Delsarte–Yudin bounds for 39 axes on ℝP² with the soft-core repulsion 1/(1 + (r/0.6)⁶)

N = 39 undirected axes in ℝ³ act as classical particles. Two at an angle θ have the distance r = sin θ. The energy E sums 1/(1 + (r/0.6)⁶) over all 741 pairs, and E₀ is its minimum. Particles may coincide.

Bounds are rounded outwards (lower ones down, upper ones up). Gaps and the slack on the trial come from the printed bounds.

Write 1/(1 + (r/0.6)⁶) as f(t), with t = cos²θ. The zonal polynomials of ℝP² are P₁ = (3t − 1)/2, P₂ = (35t² − 30t + 3)/8, P₃ = (231t³ − 315t² + 105t − 5)/16, P₄ = (6435t⁴ − 12012t³ + 6930t² − 1260t + 35)/128, P₅ = (46189t⁵ − 109395t⁴ + 90090t³ − 30030t² + 3465t − 63)/256, … By the addition theorem, each structure factor S_k = 1 + (2/39) Σ_pairs P_k(t) is a sum of squares. For h = Σ c_k P_k,
E = 760.5 c₀ − 19.5 h(1) + Σ_pairs (f − h) + 19.5 Σ_(k≥1) c_k S_k,
so E₀ ≥ 760.5 c₀ − 19.5 h(1) if h ≤ f and c₁, c₂, … ≥ 0. Numerically f = 0.263 + 0.644 P₁ + 0.285 P₂ − 0.0605 P₃ − 0.125 P₄ − 0.0477 P₅ + 0.0138 P₆ + … The negative P₃ term rules out h = f.

Linear programs find h, and interval arithmetic proves h ≤ f. The dual optimum (uncertified) gives a particle w partners at each contact point t, and its first negative S_k shows the least degree worth trying next.
degree | t (w) with w ≥ 0.01 | f(t) | lower bound | next S_k ≤ −0.002 (k ≤ 30) | seconds
1 | 0.316 (38) | 0.127 | 94.2 | S₂ = −13 | 0.06
2 | 0 (13.3), 0.411 (21.5), 1 (3.2) | 0.045, 0.186, 1 | 151.30 | S₅ = −2.2 | 0.05
5 | 0.009 (14.2), 0.427 (20.7), 1 (3) | 0.046, 0.199, 1 | 151.90 | – | 0.07

The best of 300 descents puts the particles on 10 sites, to within r = 0.02: 1 site holding 5, 7 sites holding 4 and 2 sites holding 3. Between sites t runs from 0 to 0.498. Its S_k start 0.012, 0.023, 1.1, 12, 0.62, 1.9. Its verified energy gives 151.90 ≤ E₀ ≤ 153.53. Random positions average 195.16, so the correlation energy (the amount that the upper bound saves) is 41.63. Relative to the correlation energy, the gap is 143% at degree 1, 5.4% at 2 and 3.9% at 5.

A short certificate is exactly
h = 0.22538 + 0.527 P₁ + 0.2311 P₂ + 0.0165 P₅,
with h ≤ f proved on 16 subintervals. It has h(1) = 0.99998 against f(1) = 1, so E₀ ≥ 151.90. Its slack on the trial is 1.63. From unrounded values, the S_k supply 26.6% of that, including S₁ (7.9%), S₂ (6.4%) and S₅ (12.3%). The table shares out the rest, assigning the trial's pairs to the nearest local minimum of f − h.
t | P₁, P₂, P₅ | f | h | pairs | share of slack
0.009 | −0.487, 0.342, −0.134 | 0.04575 | 0.04574 | 301 | 26.5%
0.427 | 0.141, −0.429, −0.101 | 0.19871 | 0.19871 | 382 | 46.8%
1 | 1, 1, 1 | 1.00000 | 0.99998 | 58 | 0.1%

The same h gives E₀ ≥ 0.11269N² − 0.49999N for every N.
N | lower | trial's sites × occupancy | upper
37 | 135.77 | 7×4 + 3×3 | 137.37
38 | 143.72 | 8×4 + 2×3 | 145.25
39 | 151.90 | 1×5 + 7×4 + 2×3 | 153.53
40 | 160.30 | 2×5 + 6×4 + 2×3 | 162.07
41 | 168.93 | 2×5 + 7×4 + 1×3 | 170.70

Must particles come close? If all pairs have r ≥ r₀, h ≤ f is only needed there, and degree 30 gives E ≥ 151.96 for r₀ = 0.02, E ≥ 152.44 for r₀ = 0.05 and E ≥ 154.80 for r₀ = 0.1. The last exceeds the upper bound, so every ground state has a pair with r < 0.1.